Bottom of the lowest band, from local energies, in a rectangular lattice with plane group p2mm

A particle in the infinite continuum has H = −∇² + V, where

V = 0.2 C₁ + 0.2 C₂
C₁ = cos y
C₂ = cos x cos 2y

The coordinates are the phases bᵢ·r of the cell's reciprocal basis, so ∇² = ∂x² + 0.5∂y², with energies in units of ħ²b₁²/2m. Reciprocal vectors G = (h, j) have integer entries, and |G|² = h² + 0.5j². Bound the least energy E₀, which is measured from V's mean.

Bounds are rounded outwards (lower ones down, upper ones up). Percentages come from the printed numbers.

Term by term, V ≥ v = −(0.2×1 + 0.2×1) = −0.4. To improve on E₀ ≥ −0.4, write H = (∇ + ∇S)†·(∇ + ∇S) + ε, with S real and periodic. Here ε = V + ∇²S − |∇S|² is the local energy of exp(−S). The first term is nonnegative and annihilates exp(−S), so min ε ≤ E₀ ≤ max ε (Barta).

Build S from C₁ and C₂. Each symmetrized wave C below has −∇²C = tC, so its coefficient in ∇Cᵢ·∇Cⱼ is that in CᵢCⱼ times (tᵢ + tⱼ − t)/2.

wave | t | size at most
C₁ | 0.5 | 1
C₂ | 3 | 1
C₃ = cos x cos y | 1.5 | 1
C₄ = cos 2y | 2 | 1
C₅ = cos 2x | 4 | 1
C₆ = cos x cos 3y | 5.5 | 1
C₇ = cos 4y | 8 | 1
C₈ = cos 2x cos 4y | 12 | 1

C₁² = 1/2 + (1/2) C₄, so |∇C₁|² = 1/4 − (1/4) C₄
C₁C₂ = (1/2) C₃ + (1/2) C₆, so ∇C₁·∇C₂ = (1/2) C₃ − (1/2) C₆
C₂² = 1/4 + (1/4) C₅ + (1/4) C₇ + (1/4) C₈, so |∇C₂|² = 3/4 + (1/4) C₅ − (1/4) C₇ − (3/4) C₈

For S = s₁C₁ + s₂C₂, ε has mean −0.25 s₁² − 0.75 s₂², and its terms include C₁ times 0.2 − 0.5 s₁ and C₂ times 0.2 − 3 s₂.

The coefficients 0.4 and 1/15 would make ∇²S cancel V. Tuned for a term-by-term estimate, S = 0.37 C₁ + 0.066 C₂ gives
ε = −0.037492 + 0.015 C₁ + 0.002 C₂ − 0.02442 C₃ + 0.034225 C₄ − 0.001089 C₅ + 0.02442 C₆ + 0.001089 C₇ + 0.003267 C₈.
The waves add up to at most 0.10551 in size, so E₀ ≥ −0.1431.

Tuned for the true minimum, S = 0.33 C₁ + 0.058 C₂ gives
ε = −0.029748 + 0.035 C₁ + 0.026 C₂ − 0.01914 C₃ + 0.027225 C₄ − 0.000841 C₅ + 0.01914 C₆ + 0.000841 C₇ + 0.002523 C₈.
At (0, π/2), ε ≈ −0.0805, and subdivision proves −0.0859 ≤ ε ≤ 0.062 everywhere.

Since min ε is concave in S, it can be maximized numerically, and then proved by subdivision. The listed waves join S in order of their terms' sizes in the last ε above. The shortfall is measured from the upper end of −0.04101246 ≤ E₀ ≤ −0.04101245, which Ritz's method and a Schur complement give in 486 fully symmetric functions (the ground state is positive, so it has that symmetry).

waves in S | rounded coefficients of C₁, C₂ | E₀ ≥ | relative shortfall | time
C₁ and C₂ | 0.33, 0.057 | −0.0856 | 109% | 64 ms
+ C₃, C₄ | 0.34, 0.058 | −0.0591 | 44% | 44 ms
+ C₅, C₆, C₇, C₈ | 0.37, 0.063 | −0.0455 | 11% | 92 ms
+ 8 more from the previous row's ε | 0.39, 0.065 | −0.04119 | 0.43% | 0.2 s
+ 16 more from the previous row's ε | 0.39, 0.065 | −0.0410193 | 0.017% | 0.5 s

Add one wave to C₁ and C₂ and optimize again. C₃ with a rounded coefficient of −0.032 gives E₀ ≥ −0.0671 (removing 41% of the shortfall), C₄ with 0.021 gives −0.0757 (22%), C₅ with −0.0030 gives −0.0753 (23%), C₆ with 0.0055 gives −0.0656 (45%), C₇ with 0.0016 gives −0.0787 (15%) and C₈ with 0.0010 gives −0.0790 (15%).

Second-order perturbation theory gives −0.2²×(1/2)/0.5 − 0.2²×(1/4)/3 ≈ −0.04333, which is provably too low, by about 5.7% of |E₀|.